Bounds on the magnetization curve of the spin-1 Heisenberg antiferromagnet on an eight-coordinated tetragonal net, J = (1, 2/3)

Spins 1 sit on an infinite eight-coordinated tetragonal net. Its 3D cell has four sites (A1 to A4), and A1(1,0,0) is A1 shifted by (1,0,0) cells. Each cell's 16 bonds form two symmetry classes:
class 1, J₁ = 1: A1–A1(1,0,0), A1–A1(0,1,0), A2–A2(1,0,0), A2–A2(0,1,0), A3–A3(1,0,0), A3–A3(0,1,0), A4–A4(1,0,0), A4–A4(0,1,0) (making sheets)
class 2, J₂ = 2/3: A1–A2, A1–A2(−1,0,−1), A1–A3, A1–A3(0,−1,−1), A2–A4, A2–A4(0,−1,1), A3–A4, A3–A4(−1,0,1) (making separate nets)
H = Σ J Sᵢ·Sⱼ − h Σ Sᶻᵢ counts each bond once, with ħ = 1. Bound the ground-state energy per site e at every h ≥ 0, and the field h* at which all spins become polarized.

Decimal bounds and ranges are rounded outwards (lower ends down, upper ends up). Gaps and the trial energy's size come from the rounded bounds.

Let c₁, c₂ be the mean of ⟨S·S⟩ over each class, and m that of ⟨Sᶻ⟩. Then e = 2c₁ + (4/3)c₂ − hm. A piece with total spin T has Tᶻ ≤ T, so any rising line under its levels, plotted against T, is an operator inequality in Tᶻ. Averaged over the piece's symmetry copies, it holds for these means in any state. S₁, S₂, … are a piece's spins as listed, and a sum of spins shares its letter with its quantum number.

The bond A1–A1(1,0,0) has levels −2, −1, 1 at T = 0, 1, 2, so c₁ ≥ max[−2, 2m − 2, 4m − 3].
The bond A1–A2 likewise gives c₂ ≥ max[−2, 2m − 2, 4m − 3].
(a) On the square {A1, A2(1,0,0), A2, A1(1,0,0)} (opposite corners first), K = S₁+S₂, L = S₃+S₄ and T = K+L give K·L = (1/2)T(T+1) − (1/2)L(L+1) − (1/2)K(K+1). Its lowest level for each T is −6, −5, −3, 0, 4 at T = 0, 1, 2, 3, 4, and Tᶻ averages to 4m. So
  2c₁ + 2c₂ ≥ max[−6, 4m − 6, 8m − 7, 12m − 9, 16m − 12].
(b) On the eight-arm star {A1, A2, A3, A1(1,0,0), A1(−1,0,0), A1(0,1,0), A1(0,−1,0), A2(−1,0,−1), A3(0,−1,−1)}, K = S₂+…+S₉ and T = S₁+K give S₁·K = (1/2)T(T+1) − (1/2)K(K+1) − 1. Its lowest level for each T is −2, −3, −4, −5, −6, −7, −8, −9, −1, 8 at T = 0, 1, 2, 3, 4, 5, 6, 7, 8, 9, and Tᶻ averages to 9m. So
  4c₁ + 4c₂ ≥ max[−9, 72m − 65, 81m − 73].
(c) The square {A1, A1(1,1,0), A1(1,0,0), A1(0,1,0)} (opposite corners first) has the levels of (a), and Tᶻ averages to 4m. So
  4c₁ ≥ max[−6, 4m − 6, 8m − 7, 12m − 9, 16m − 12].

Minimizing e under these, with c₁ ≤ 1, c₂ ≤ 1 and |m| ≤ 1, gives a broken line:
h | optimal c₁, c₂ | optimal m | e ≥
0 to 2/3 | −3/2, −3/4 | 0 | −4
2/3 to 4/3 | −5/4, −1 | 1/4 | −23/6 − (1/4)h
4/3 to 20/3 | −9/8, −9/8 | 5/16 | −15/4 − (5/16)h
20/3 to 10 | −3/4, −3/4 | 1/2 | −5/2 − (1/2)h
10 to 40/3 | 0, 0 | 3/4 | −(3/4)h
above 40/3 | 1, 1 | 1 | 10/3 − h
As e is concave in h, and its slope is at least −1, only the corners need proof, each by a positive combination of the inequalities. For example:
  h = 0: e = (4/3)(c₁ + c₂) + (2/3)c₁ ≥ −3 − 1 = −4
  h = 20/3: e = (4/3)(c₁ + c₂ − 4m) + (2/3)(c₁ − 2m) ≥ −14/3 − 7/6 = −35/6
  h = 40/3: e = 2(c₁ − 4m) + (4/3)(c₂ − 4m) ≥ −6 − 4 = −10

Trial states give upper bounds. In the cone state the spins have azimuth 0° at A1, 180° at A2, 180° at A3, 0° at A4, advancing by 180°, 180° and 180° per cell along the axes, and one polar angle θ. So e ≤ −(10/3) sin²θ + (10/3) cos²θ − h cos θ, which is least at cos θ = (3/40)h, up to 1.
State 1 has all spins up: c₁ = 1, c₂ = 1 and m = 1, so e ≤ 10/3 − h.

The pieces are added one at a time below. Gaps are relative to 3.333, the size of the trial energy at h = 0. The last column is what the inequalities allow once e is at most the trial energy, before that is rounded.
h | e ≥ from bonds | with (a) | with (b) | with (c) | e ≤ | gap | m over its saturated value
0 | −6.667 | −5.334 | −4.334 | −4.000 | −3.333 (cone) | 20% | ≤ 0.38
2 | −6.667 | −5.334 | −4.542 | −4.375 | −3.483 (cone) | 27% | ≤ 0.51
4 | −6.667 | −5.334 | −5.167 | −5.000 | −3.933 (cone) | 32% | ≤ 0.60
6 | −6.667 | −5.834 | −5.792 | −5.625 | −4.683 (cone) | 28% | 0.12 to 0.71
8 | −7.334 | −6.667 | −6.667 | −6.500 | −5.733 (cone) | 23% | 0.23 to 0.80
10 | −8.334 | −7.667 | −7.667 | −7.500 | −7.083 (cone) | 13% | 0.37 to 0.88
12 | −9.334 | −9.000 | −9.000 | −9.000 | −8.733 (cone) | 8.0% | 0.61 to 0.95

Above h = 40/3 the lower bound equals the polarized state's energy, so h* ≤ 40/3 < 13.334. The cone is lower than that state up to h = 40/3. So h* = 40/3 exactly.